Weighted clusters for the spin-1 Heisenberg model on the pendant-spin hexagonal close-packed lattice, J = (−1, 0.5, 1)

Spins 1 sit on the infinite hexagonal close-packed lattice with one extra site hanging from every site. Its 3D cell has four sites (A1, A2, B1, B2), and A1(1,0,0) is A1 shifted by (1,0,0) cells. Each cell's 14 bonds form three symmetry classes:
class 1, J₁ = −1: A1–A1(1,0,0), A1–A1(0,1,0), A1–A1(1,1,0), A2–A2(1,0,0), A2–A2(0,1,0), A2–A2(1,1,0) (in a layer, making sheets)
class 2, J₂ = 0.5: A1–A2, A1–A2(−1,0,0), A1–A2(0,1,0), A1–A2(0,0,−1), A1–A2(−1,0,−1), A1–A2(0,1,−1) (between layers, making a connected net)
class 3, J₃ = 1: A1–B1, A2–B2 (to the pendant sites, making dimers)
H = Σ J Sᵢ·Sⱼ counts each bond once, with ħ = 1. Bound the ground-state energy per site, e.

Bounds are rounded outwards (lower ones down, upper ones up), and a tiny safety margin can shift even round values. Gaps and percentages come from the printed numbers.

Let c₁, c₂, c₃ be the means of ⟨S·S⟩ over each class. Then e = −1.5 c₁ + 0.75 c₂ + 0.5 c₃. Adding angular momenta shows −c₁ ≥ −1 on a bond, c₂ + c₃ ≥ −3 on a two-arm star (A1, A2, B1) and 2c₂ + c₃ ≥ −4 on a three-arm star (A1, A2, B1, A2(−1,0,0)). Multiplying by 1.5, 0.25 and 0.25 and summing gives e ≥ −3.2500.

Any state bounds e from above. These repeat a unit along the given cell vectors, perhaps with commuting or disjoint gates on top, so that interval arithmetic can evaluate them on the infinite lattice.
optimized unit | repeated by | e ≤
four unentangled spins | (1,0,0) (0,1,0) (0,0,1) | −2.75 + 10⁻⁶
four spins with 14 commuting gates exp(−iθSᶻSᶻ), one a bond, in local axes | (1,0,0) (0,1,0) (0,0,1) | −2.8234
two 10-site clusters | (2,2,−1) (1,−1,0) (0,1,1) | −2.8093
two 10-site clusters joined by three 3-site gates | (2,2,−1) (1,−1,0) (0,1,1) | −2.8111

For Anderson's cluster bound, spread one cell's total couplings, −6 for c₁, 3 for c₂ and 2 for c₃, over the matching terms in a cluster, to make an operator W. Averaged over its symmetry copies, ⟨W⟩ = 4e in the ground state, so e ≥ λ/4 for its lowest eigenvalue λ. The weights can be tuned, and other terms added with weights that cancel over equivalent places, since neither changes that average. These are five of 21 clusters tried with tuned weights, each the best trade-off of bound and simplicity in its size range, except IV, picked as a weaker contrast:
I, a tetrahedron with one of its 29 neighbours: A1, A2, A2(−1,0,0), A2(0,1,0), B1
II, a class-1 bond with four of its 20 neighbours: A1, A1(1,0,0), A2, A2(0,0,−1), B1, B1(1,0,0)
III, A1 with seven of its 13 neighbours: A1, B1, A2, A2(−1,0,0), A2(0,1,0), A2(0,0,−1), A2(−1,0,−1), A2(0,1,−1)
IV, a class-1 triangle with five of its 26 neighbours: A1, A1(1,0,0), A1(0,−1,0), A2, A2(0,0,−1), B1, B1(1,0,0), B1(0,−1,0)
V, A1 with seven of its 13 neighbours and two further sites: A1, B1, A2, A2(−1,0,0), A2(0,1,0), A2(0,0,−1), A2(−1,0,−1), A2(0,1,−1), A1(0,0,1), A1(0,0,−1)

The table has certified lower bounds on e, with the number of free weights in brackets. The gap is from a row's best bound to the best trial state's energy, relative to that energy's magnitude, 2.8234.
cluster | sites | bonds by class | equal weights | tuned weights | added pair terms | added four-site terms | gap | seconds
I | 5 | 3+3+1 | −3.0977 | none free | none free | none free | 9.7% | <0.1
II | 6 | 1+4+2 | −3.0899 | none free | none free | none free | 9.4% | <0.1
III | 8 | 6+6+1 | −3.0205 | none free | none free | none free | 7.0% | <0.1
IV | 8 | 3+6+3 | −3.0501 | none free | none free | none free | 8.0% | <0.1
V | 10 | 6+12+1 | −3.1653 | −3.0205 (1) | −3.0070 (4) | not run | 6.5% | 8
On V, tuned weights close 42% of the gap from −3.1653 and added pair terms 3.9%.

Number the sites of III from 1 to 8. Equal weights put −1 for c₁ on 3–4, 3–5, 4–5, 6–7, 6–8, 7–8; 0.5 for c₂ on 1–3, 1–4, 1–5, 1–6, 1–7, 1–8; 2 for c₃ on 1–2. For total Sᶻ = 4, 5, 6, 7, 8, W's lowest levels are −12.0816, −12.0816, −12.0816, −7.2122, −1.0000, and no other sector goes below the least of them. Interval Cholesky factorization proves W ≥ −12.0817, so e ≥ −3.0205.

The best lower bound is the table's entry for V with added pair terms, whose certificate isn't printed. So −3.0070 ≤ e ≤ −2.8234, which is 0.0734 to 0.2570 below the unentangled state's −2.75. Quantum Monte Carlo on 1024 sites at temperature 1/20 gives an uncertified −2.8338 ± 0.0006, 94% of the way from the lower bound to the upper.
uncertified mean | optimum of cluster V | best trial state | difference × coefficient in e
c₁ | 1.0000 | 0.9726 | 0.0411
c₂ | −1.0074 | −1.0323 | −0.0187
c₃ | −1.5028 | −1.1807 | 0.1611
The last column adds up to 0.1835, which differs from cluster V's gap of 0.1836 owing to rounding.

Reusing cluster III, without added terms, at other values of J₂ gives these bounds, beside its uncertified means:
J₂ | e ≥ | c₁ | c₂ | c₃
−0.1 | −2.5325 | 1.00 | 0.41 | −1.94
0.1 | −2.5340 | 1.00 | −0.43 | −1.94
0.3 | −2.7404 | 1.00 | −0.86 | −1.71
0.7 | −3.3276 | 1.00 | −1.05 | −1.45
0.9 | −3.6483 | 1.00 | −1.08 | −1.37
1.3 | −4.3105 | 1.00 | −1.12 | −1.26
Used as a trial state at another J₂, the original ground state has energy e + (1.5 c₂)(J₂ − 0.5), which can't be below that row's bound. Since e ≤ −2.8234, J₂ = 1.3 gives c₂ ≥ (−4.3105 + 2.8234)/1.2 ≥ −1.240 and J₂ = 0.1 gives c₂ ≤ (−2.5340 + 2.8234)/(−0.6) ≤ −0.482.